Consistent marginals for the spin-½ Heisenberg orthogonal-dimer chain

Each cell n ∈ ℤ has spins aₙ, bₙ, cₙ and dₙ of length ½ (ħ = 1), and

H = Σₙ [aₙ·bₙ + aₙ·cₙ + bₙ·dₙ + cₙ·dₙ + bₙ·cₙ + dₙ·aₙ₊₁].

Bound the ground-state energy per cell, e, by requiring a cluster's density matrix to look translation invariant.

Gaps and percentages come from the printed, rounded numbers, unless stated otherwise.

On the consecutive sites a₁, b₁, c₁, d₁, a₂, b₂, c₂, d₂ (written a₁…d₂), sharing each term equally among its copies gives

K = (1/2) (a₁·b₁ + a₂·b₂ + a₁·c₁ + a₂·c₂ + b₁·d₁ + b₂·d₂ + c₁·d₁ + c₂·d₂ + b₁·c₁ + b₂·c₂) + d₁·a₂,

whose translates add up to H. The lowest sectors of K begin at −1.94373 for total spin 0 (14 multiplets), −1.671 for 1 (28) and −0.981 for 2 (20). The lowest is a root of 16λ⁴ + 24λ³ − 28λ² − 24λ + 7. So e ≥ −1.9438 (bounds are verified and rounded outwards). Averaged over translations, the true state has the same reduced density matrix (marginal) on a₁…d₁ and a₂…d₂, and minimizing ⟨K⟩ under that condition raises the bound to −1.8605. To see what matters, each row below requires one more operator to have the same mean on all its copies in the cluster. Each was picked for its gain and simplicity, from up to 13 tried at that step.

operator | copies' means in the previous optimal density matrix | e ≥ | part of the full gain so far | lost if only this row is dropped (from unrounded values)
aₙ·bₙ | −0.50, −0.40 | −1.9410 | 3% | 66%
aₙ·cₙ | −0.56, −0.37 | −1.8866 | 69% | 64%
bₙ·cₙ | 0.14, 0.25 | −1.8780 | 79% | 1%
(aₙ·bₙ)(cₙ·dₙ) | 0.352, 0.383 | −1.8667 | 93% | 17%
bₙ·dₙ | −0.458, −0.524 | −1.8610 | 99% | 7%

The multipliers of these conditions add terms that cancel between translates. Rounded, they give the certificate

K′ = −0.3 a₁·b₁ + 1.3 a₂·b₂ − 0.1 a₁·c₁ + 1.1 a₂·c₂ + 0.7 b₁·d₁ + 0.3 b₂·d₂ + 0.5 c₁·d₁ + 0.5 c₂·d₂ + 0.2 b₁·c₁ + 0.8 b₂·c₂ + d₁·a₂ − 0.7 (a₁·b₁)(c₁·d₁) + 0.7 (a₂·b₂)(c₂·d₂).

The lowest sectors of K′ begin at −1.864001 for total spin 0, −1.829 for 1 and −1.703 for 2. So e ≥ −1.86401. The last row's −1.8610 uses the multipliers before rounding, and the full −1.8605 uses all the conditions, in separate certificates.

Matrix-product states of bond dimension χ give e ≤ −1.617 (χ = 2), −1.8358 (χ = 4), −1.8388 (χ = 8) and −1.8389 (χ = 16 to 32). The best product state found has −1.0000, so the correlation energy is about 0.8389. The table's three lower bounds impose no condition, equal means for the terms of H, and equal marginals. The gap from the third to −1.8389 is given relative to the correlation energy.

best cluster tried of each length | states | no condition | terms of H | marginals | gap | time
a₁…a₂ | 32 | −1.952 | −1.952 | −1.952 | 13% | 0.06 s
d₁…a₃ | 64 | −1.8605 | −1.8605 | −1.8605 | 2.6% | 0.03 s
a₁…c₂ | 128 | −1.963 | −1.8605 | −1.8605 | 2.6% | 0.1 s
a₁…d₂ | 256 | −1.9438 | −1.8605 | −1.8605 | 2.6% | 0.1 s
a₁…a₃ | 512 | −1.897 | −1.8469 | −1.8464 | 0.89% | 0.2 s
b₁…c₃ | 1024 | −1.8455 | −1.8434 | −1.8432 | 0.51% | 0.3 s
c₁…a₄ | 2048 | −1.956 | −1.8447 | −1.8413 | 0.29% | 1 s
b₁…a₄ | 4096 | −1.896 | −1.8409 | −1.8405 | 0.19% | 5 s

Hence −1.8405 ≤ e ≤ −1.8389. The lower bound comes from the marginals on b₁…a₄, by a separate certificate that is not printed. On b₁…a₄, operators outside H close 20% of the gap left at −1.8409.

uncertified mean | optimum on 8 spins | on 12 | trial state
aₙ·bₙ | −0.470 | −0.474 | −0.475
aₙ·cₙ | −0.470 | −0.474 | −0.475
bₙ·dₙ | −0.470 | −0.474 | −0.475
cₙ·dₙ | −0.470 | −0.474 | −0.475
bₙ·cₙ | 0.250 | 0.250 | 0.250
dₙ·aₙ₊₁ | −0.231 | −0.196 | −0.191
(aₙ·bₙ)(cₙ·dₙ) | 0.372 | 0.385 | 0.388

The optimum has entropy under 0.01 bits on a₁…d₂ but 0.72 on a₁…d₁, a drop that no translation-invariant state can have. On b₁…a₄ the drop is 0.43 bits.